A lower bound from overlapping impurity models for the anion of fulvalene in the Hubbard model

The neutral parent is C₁₀H₈, with the SMILES C1=CC(=C2C=CC=C2)C=C1. Its 10 carbons, numbered in that order, have one π orbital each, and the 11 bonds are 1–2–…–8, 9–10, 1–10, 3–9 and 4–8. The Hamiltonian is H = −t Σ hᵢⱼ + U Σ nᵢ↑nᵢ↓, where hᵢⱼ = Σσ (c†ᵢσ cⱼσ + h.c.) hops along a bond. Here t = 1 and U = 1, so energies are in units of t.

We bound E₀, the lowest energy of this finite lattice model with 11 π electrons, by writing H as small impurity models plus free electrons.

Bounds are rounded outwards (lower ones down, upper ones up). Gaps and their percentages come from the printed numbers.

The Hückel levels are −2.303, −1.861, −1, −0.618 (twice), −0.254, 1.303, 1.618 (twice) and 2.115, so 11 free electrons leave an open shell, with one in the orbital at −0.254. The best determinant found gives −10.051 and a Lanczos vector of spin 1/2 over 52,920 determinants gives E₀ ≤ −10.204. The difference, 0.153, serves as the correlation energy.

Let P be the spin-summed density matrix of free electrons at a temperature τ. For τ = 0.3, the best of seven tried for single atoms, the chemical potential is 0.03 and the occupations, each rounded from its full value, are over 1.99 (×2), 1.94, 1.79 (×2), 1.44, 0.03, 0.01 (×2) and under 0.01. In P, atom i is tied to just one other orbital, its bath fᵢ ∝ Σ Pᵢⱼcⱼ over j ≠ i. Since n↑n↓ = 0.5(n − 1)² + 0.5(n − 1), we take from H, for each atom, the two-orbital piece 0.5(nᵢ − 1)² − vΣσ(c†ᵢσfᵢσ + h.c.) + a(nᵢ − 1) + b(Σσ f†ᵢσfᵢσ − 1), with fᵢ normalized. What remains has no interaction, and the lowest energies of all the parts add up to a lower bound, although the fᵢ overlap. A piece's lowest energy is taken over all electron numbers. Below, fᵢ is row i of 100P, rounded and without its smallest entries, for the first of the equivalent atoms; v, a and b are tuned; and the slack is the piece's mean in the symmetry-averaged trial state less its bound.

atoms | fᵢ ∝ | v | a | b | energy ≥ | slack
1, 6, 7, 10 | 64c₂ + 60c₁₀ − 16c₉ − 14c₃ − 8c₄ + 3c₅ + 3c₈ | 0.44 | 0.25 | 0.47 | −0.6800 | 0.033
2, 5, 8, 9 | 64c₁ + 55c₃ − 18c₉ − 16c₁₀ − 10c₅ − 10c₈ + 3c₆ + 3c₇ | 0.33 | 0.15 | 0.34 | −0.4725 | 0.035
3, 4 | 55c₂ + 55c₉ + 43c₄ − 14c₁ − 14c₁₀ − 8c₆ − 8c₇ | 0.36 | 0.24 | 0.35 | −0.5169 | 0.048

The 10 pieces add up to at least −5.6438. H's one-body matrix less theirs has eigenvalues e = −2.152, −1.701, −0.850, −0.465 (twice), −0.243 (three times), −0.235 and 0.578, and the remainder is Σ e(n − 1) over those orbitals, plus (U/2)(11 − 10) = 0.5. With 11 electrons Σ e(n − 1) is at least −5.491, so E₀ ≥ 0.5 − 5.491 − 5.6438 = −10.6348. The 10 pieces' slacks add up to 0.368, which is 85% of the 0.4308 between this and the upper bound.

With P unrounded, τ sets how far the baths reach. A piece can also be a bond with its baths (orthogonalized to it and each other), any one-body terms and tuned shares of U. Each bound is found and verified in about 0.06 s for atoms and 0.4 s for bonds, and gaps are shares of the correlation energy.

τ | neighbours' share of Σ Pᵢⱼ², i ≠ j | E₀ ≥ from 10 atoms | gap | E₀ ≥ from 11 bonds | gap
0.1 | 91% | −10.771 | 371% | −10.346 | 93%
0.2 | 92% | −10.639 | 284% | −10.344 | 92%
0.3 | 92% | −10.609 | 265% | −10.341 | 90%
0.5 | 95% | −10.662 | 299% | −10.343 | 91%
0.7 | 97% | −10.794 | 386% | −10.356 | 99%
1 | 99% | −10.945 | 484% | −10.377 | 113%
2 | 99.8% | −11.021 | 534% | −10.399 | 127%

At τ = 0.3, the 14 connected triples with their baths (up to six orbitals, 12 s) give E₀ ≥ −10.257, a gap of 35%. Without baths, the bounds and gaps are −12.054 (1209%) for atoms, −11.458 (820%) for bonds, −10.977 (505%) for triples and −10.567 (237%) for connected sets of four. At best, −10.257 ≤ E₀ ≤ −10.204. At other U, the best of those temperatures give:

U | best determinant | E₀ ≤ | τ | E₀ ≥ from atoms | gap | τ | E₀ ≥ from bonds | gap
0.5 | −11.5518 | −11.5900 | 0.3 | −11.7980 | 545% | 0.1 | −11.6415 | 135%
2 | −7.056 | −7.668 | 0.3 | −8.578 | 149% | 0.7 | −8.056 | 63%
4 | −1.820 | −3.464 | 1 | −5.309 | 112% | 2 | −4.299 | 51%
8 | 4.315 | 2.706 | 2 | 0.223 | 154% | 2 | 1.523 | 74%